An electron in a fourfold-symmetric island with 10 facets

In nm, the crystal is cut out by z ≥ 0, z ≤ 5, x + y ≤ 6 and x + y + z ≤ 7, with their images under x → −x, y → −y and x ↔ y. Bound the lowest eigenvalue λ of the continuum −∇² with hard walls, and the confinement energy 38.1λ/m meV for an effective mass of m = 0.1 electron masses.

Bounds are rounded outwards (lower ones down, upper ones up). Gaps, percentages and energies in meV come from the printed bounds.

facet | copies | corners | area | distance from (0, 0, 5/2) | copies×area/distance
z = 0 | 1 | (0, −6, 0), (6, 0, 0), (0, 6, 0), (−6, 0, 0) | 72 | 5/2 | 144/5
z = 5 | 1 | (0, −2, 5), (2, 0, 5), (0, 2, 5), (−2, 0, 5) | 8 | 5/2 | 16/5
x + y = 6 | 4 | (6, 0, 0), (0, 6, 0), (0, 6, 1), (6, 0, 1) | 6√2 | 3√2 | 8
x + y + z = 7 | 4 | (6, 0, 1), (0, 6, 1), (0, 2, 5), (2, 0, 5) | 16√3 | 3√3/2 | 128/3

The volume is 60 + 20/3 + 48 + 96 = 632/3, and a ball of that volume has a lower level (Faber–Krahn), so λ ≥ 0.7243. A trial state that is constant on scaled copies of the surface gives λ ≤ π²Σ(area/distance)/(3×volume) ≈ π²×82.667/(3×210.67), at most 1.291.

The section at height z has the area S = 72 for 0 ≤ z ≤ 1 and 98 − 28z + 2z² for 1 ≤ z ≤ 5. By Faber–Krahn in the plane it costs at least V = (2.4048255…)²π/S, so the lowest level of −f″ + Vf is a lower bound. With each slab's least V, integrate −f″ + Vf = 0.846f downwards from f(5) = 0:

down to z | largest S | V ≥ | −f′/f
4.75 | 10.13 | 1.79 | 4.08
4.5 | 12.50 | 1.45 | 2.11
4.25 | 15.13 | 1.20 | 1.44
4 | 18.00 | 1.00 | 1.09
3.75 | 21.125 | 0.860 | 0.858
3.5 | 24.50 | 0.741 | 0.685
3.25 | 28.13 | 0.645 | 0.541
3 | 32.00 | 0.567 | 0.415
2.75 | 36.13 | 0.502 | 0.297
2.5 | 40.50 | 0.448 | 0.183
2.25 | 45.13 | 0.402 | 0.068
2 | 50.00 | 0.363 | −0.053
1.75 | 55.13 | 0.329 | −0.186
1.5 | 60.50 | 0.300 | −0.341
1.25 | 66.13 | 0.274 | −0.531
1 | 72.00 | 0.252 | −0.787
0.75 | 72.00 | 0.252 | −1.17
0.5 | 72.00 | 0.252 | −1.88
0.25 | 72.00 | 0.252 | −3.87
0 | 72.00 | 0.252 | −186

With no node, λ ≥ 0.846. Among states even under x → −x and y → −y, Liu's Crouzeix–Raviart bound (9138 faces) puts the first two levels above 0.890 and 1.78. Given the second, Lehmann–Goerisch turns each Ritz upper bound into a lower one, here with polynomials on 72 tetrahedra:

degree | functions | lower | upper | gap/upper | time
2 | 78 | 0.948 | 1.013 | 6.4% | 20 ms
3 | 282 | 0.9809 | 0.9825 | 0.16% | 50 ms
4 | 692 | 0.98170 | 0.98194 | 0.024% | 0.1 s
6 | 2418 | 0.981830 | 0.981858 | 0.0029% | 0.5 s

With 0.981830 ≤ λ ≤ 0.981858, the energy is 374.077 to 374.088 meV, of which Faber–Krahn proves 74% and the slices 86%. The lowest level that is odd under x → −x lies in [1.70263, 1.70349], by the same method, so it is 274.61 to 274.96 meV higher.